53 particles with the Gaussian core exp(−4r²) in a periodic 2D cell

53 identical classical particles lie in a periodic cell of area 53, which is a square. They and their images interact by v(r) = exp(−4r²). Enclose e₀, the least value of the energy per particle e.

Bounds, including those on the frustration, are rounded outwards (lower ones down, upper ones up). Gaps come from the printed bounds.

The edges are 7.28, 7.28, and the wave exp(2πik·x) with indices (n₁ n₂) has k² = q/53, where q = n₁² + n₂². Take Ewald's split v = s + w with s = v and w = 0, as this Gaussian is narrow, and let a hat denote the Fourier transform. Then e = b + ½ Σ s(r) + ½ Σ m ŵ(k). The first sum is over a particle's partners and images, averaged over particles, and the second over k ≠ 0, with m = |Σ exp(2πik·x)|²/2809. The constant is b = [ŵ(0) − w(0)]/2 = 0. Both sums are nonnegative, so e₀ ≥ 0.

A Bravais lattice fits if its reciprocal basis has integer indices with determinant ±53. The best found are:
basis | q | first three r (partners) | ½ Σ s | e, at most
(7 3) (6 −5) | 58, 61 | 1.046 (2), 1.073 (2), 1.107 (2) | 0.0299805 | 0.02999
(1 7) (7 −4) | 50, 65 | 0.971 (2), 1.107 (2), 1.174 (2) | 0.034431 | 0.03444
(2 −7) (7 2) | 53, 53 | 1 (4), 1.414 (4), 2 (4) | 0.037302 | 0.03731
(4 −5) (5 7) | 41, 74 | 0.88 (2), 1.182 (2), 1.266 (2) | 0.05072 | 0.0508
None of 304 numerical descents beats the first.

Following Delsarte and Yudin, move a function g(x) = Σ g_k cos(2πk·x)/53 from the first sum to the second. Both stay nonnegative if g lies below s summed over images and g_k ≥ −ŵ(k), and the bound rises by [g₀ − g(0)]/2. Linear programs find g, and Taylor bounds on boxes prove the inequality. Gaps are relative to the 0.0300 between b and the upper bound. The relaxed (dual) optimum can give an unused wave an impossible m ≤ −0.002, and the first with k² < 5.5 is named.
q up to | waves | lower bound | gap | violated | seconds
17 | 56 | 0.0034 | 89% | m(3 3) = −0.82 | 0.1
34 | 108 | 0.02314 | 23% | m(6 0) = −0.026 | 0.2
58 | 184 | 0.02886 | 3.8% | m(8 3) = −0.12 | 0.3
117 | 372 | 0.02940 | 2.0% | m(11 0) = −0.088 | 0.8
178 | 560 | 0.02976 | 0.77% | m(12 6) = −0.065 | 1.4
265 | 844 | 0.02978 | 0.70% | m(13 10) = −0.029 | 1.5
So 0.02978 ≤ e₀ ≤ 0.02999.

Some waves of the best certificate, with m averaged over those related by symmetry (uncertified; 0 means zero within the solvers' tolerance):
indices | number | q | k | g_k | m, relaxed | m, trial
(1 0) | 4 | 1 | 0.137 | 0.258 | 0 | 0
(1 1) | 4 | 2 | 0.194 | 0.241 | 0 | 0
(2 0) | 4 | 4 | 0.275 | 0.211 | 0 | 0
(6 2) | 8 | 40 | 0.869 | 0.00742 | 0 | 0
(5 4) | 8 | 41 | 0.880 | 0.00638 | 0 | 0
(6 3) | 8 | 45 | 0.921 | 0.00341 | 0 | 0
(7 0) | 4 | 49 | 0.962 | 0.0015 | 0 | 0
(5 5) | 4 | 50 | 0.971 | 0.0014 | 0 | 0
(7 1) | 8 | 50 | 0.971 | 0.0012 | 0 | 0
(6 4) | 8 | 52 | 0.991 | 0.00078 | 0 | 0
(7 2) | 8 | 53 | 1.000 | 0.00050 | 0 | 0
(7 3) | 8 | 58 | 1.046 | 0 | 0.26 | 0.25
(6 5) | 8 | 61 | 1.073 | 0 | 0.20 | 0.25
(8 0) | 4 | 64 | 1.099 | 0 | 0.15 | 0
(7 4) | 8 | 65 | 1.107 | 0 | 0.059 | 0
(8 1) | 8 | 65 | 1.107 | 0 | 0.16 | 0.25
(8 2) | 8 | 68 | 1.133 | 0.00012 | 0 | 0
(6 6) | 4 | 72 | 1.166 | 0.00033 | 0 | 0
(8 3) | 8 | 73 | 1.174 | 0.00042 | 0 | 0
(7 5) | 8 | 74 | 1.182 | 0.00042 | 0 | 0
Over all waves, and from unrounded values, the trial's ½ Σ (ŵ + g_k) m is under 1% of the gap, and its pairs' s − g is the rest.

The infinite triangular crystal has e = 0.029597. This cell provably frustrates it, by between 0.00018 and 0.00040 per particle.